The monomer–dimer gas on a two-dimensional net with coordination 5 and 7

The infinite net has sites A and B in each cell (r₁,r₂). The bonds are A–A(0,1), A–B, A–B(−1,0), A–B(0,−1), B–B(1,0), B–B(0,1) and their translates, where a bare letter means cell 0. Dimers cover bonds, no two sharing a site, with activity z = 1. Bound the pressure p = lim (ln Z)/N per site.

Bounds are rounded outwards (lower ones down, upper ones up). Gaps and percentages come from the printed numbers.

By Heilmann–Lieb the matching polynomial's roots are real, with squares x ≤ 4(7 − 1) = 24. So p is the mean of g(x) = ½ ln(1 + x), whose derivatives alternate in sign. By Godsil, ⟨xᵏ⟩ counts closed walks of length 2k on the tree of self-avoiding paths.

From A, the paths of 1, 2, … steps number 5, 26, 132, 634, 2944, and the closed walks of 2, 4, … steps 5, 5² + 2×4 + 3×6 = 51, 5³ + 2×5×26 + 2×4² + 3×6² + 132 = 657, then 9493 and 146587.
From B, the paths of 1, 2, … steps number 7, 36, 170, 784, 3590, and the closed walks of 2, 4, … steps 7, 7² + 3×4 + 4×6 = 85, 7³ + 2×7×36 + 3×4² + 4×6² + 170 = 1209, then 18571 and 298615.
With three rings of 3 bonds per cell, the mean first departs from that on the tree of all non-reversing paths at k = 3: 942 − 6×3/2 = 933.

For k = 0, 1, …, the moments mₖ = ⟨xᵏ⟩ begin 1, 6, 68, 933, 14032, 222601, 3655655, 61502286. The means of (24 − x)xᵏ begin 18, 76, 699, 8360, 114167, 1686769.

A Gauss, Radau or Lobatto rule replaces the spectrum by a few weighted nodes with the same moments up to order K, fixing none, one or both ends of x's range as nodes. The others are the roots of a polynomial that is orthogonal under the weight which vanishes at those ends. The rule integrates a Hermite interpolant of g, whose remainder has one sign, so rules with a node at 0 give lower bounds and the others upper bounds.
K = 1: Lobatto gives (3/4) g(0) + (1/4) g(24), so p ≥ 0.402.
   Gauss gives g(6), so p ≤ 0.973.
K = 2: Radau gives (8/17) g(0) + (9/17) g(34/3), so p ≥ 0.665.
   Radau gives (81/89) g(38/9) + (8/89) g(24) ≈ 0.752 + 0.145, so p ≤ 0.897.
K = 3: Lobatto gives 0.4057 g(0) + 0.5582 g(699/76) + 0.03607 g(24) ≈ 0 + 0.648 + 0.058, so p ≥ 0.706.
   Gauss, from the roots of 32x² − 525x + 974, gives 0.68145 g(2.132) + 0.31855 g(14.27) ≈ 0.3890 + 0.4342, so p ≤ 0.824.
K = 4: Radau, from the roots of 974x² − 20748x + 83687, gives 0.3039 g(0) + 0.48285 g(5.405) + 0.21326 g(15.90) ≈ 0 + 0.448 + 0.301, so p ≥ 0.749.
   Radau, from the roots of 6806x² − 97356x + 146759, gives 0.6213 g(1.712) + 0.3640 g(12.59) + 0.01470 g(24) ≈ 0.310 + 0.475 + 0.024, so p ≤ 0.809.
K = 5: Lobatto, from the roots of 146759x² − 2833052x + 9913133, gives 0.2762 g(0) + 0.4648 g(4.591) + 0.2531 g(14.71) + 0.005918 g(24) ≈ 0 + 0.4000 + 0.3486 + 0.0095, so p ≥ 0.758.
   Gauss, from the roots of 25431x³ − 665174x² + 4210353x − 3757409, gives 0.4970 g(1.064) + 0.3490 g(8.240) + 0.15403 g(16.852) ≈ 0.1801 + 0.3880 + 0.2220, so p ≤ 0.791.

Gaps are relative to the last row's midpoint, p ≈ 0.777, and K = 9 is skipped.
K | p ≥ | p ≤ | gap/p
6 | 0.768 | 0.787 | 2.4%
7 | 0.7710 | 0.7809 | 1.3%
8 | 0.7741 | 0.7797 | 0.72%
10 | 0.7757 | 0.7777 | 0.26%
These rules and 10 exact moments took 0.8 s. The Mayer series begins 3 − 17 + 311/2 − 1754 ≈ −1613, with growing terms. At K = 8, knowing only x ≤ 48 gives p ≤ 0.7803, and having no ceiling p ≤ 0.7809, which multiply the gap by 1.1 and 1.2.

The covered share of the sites is ρ = ⟨zx/(1 + zx)⟩. Its derivatives in x alternate too, and the rules without the top node are Padé approximants. These are the first few.
ρ ≤ 6z/(1 + 6z) ≤ 0.8572
ρ ≥ 18z/(3 + 34z) ≥ 0.4864
ρ ≤ (192z + 974z²)/(32 + 525z + 974z²) ≤ 0.7616
ρ ≥ (5844z + 58256z²)/(974 + 20748z + 83687z²) ≥ 0.6081
ρ ≤ (152586z + 2261736z² + 3757409z³)/(25431 + 665174z + 4210353z² + 3757409z³) ≤ 0.7129
K = 10 gives 0.6712 ≤ ρ ≤ 0.6805. The Bethe approximation, which ignores rings, gives p ≈ 0.7790, and that lies 0.17% of p above the upper bound.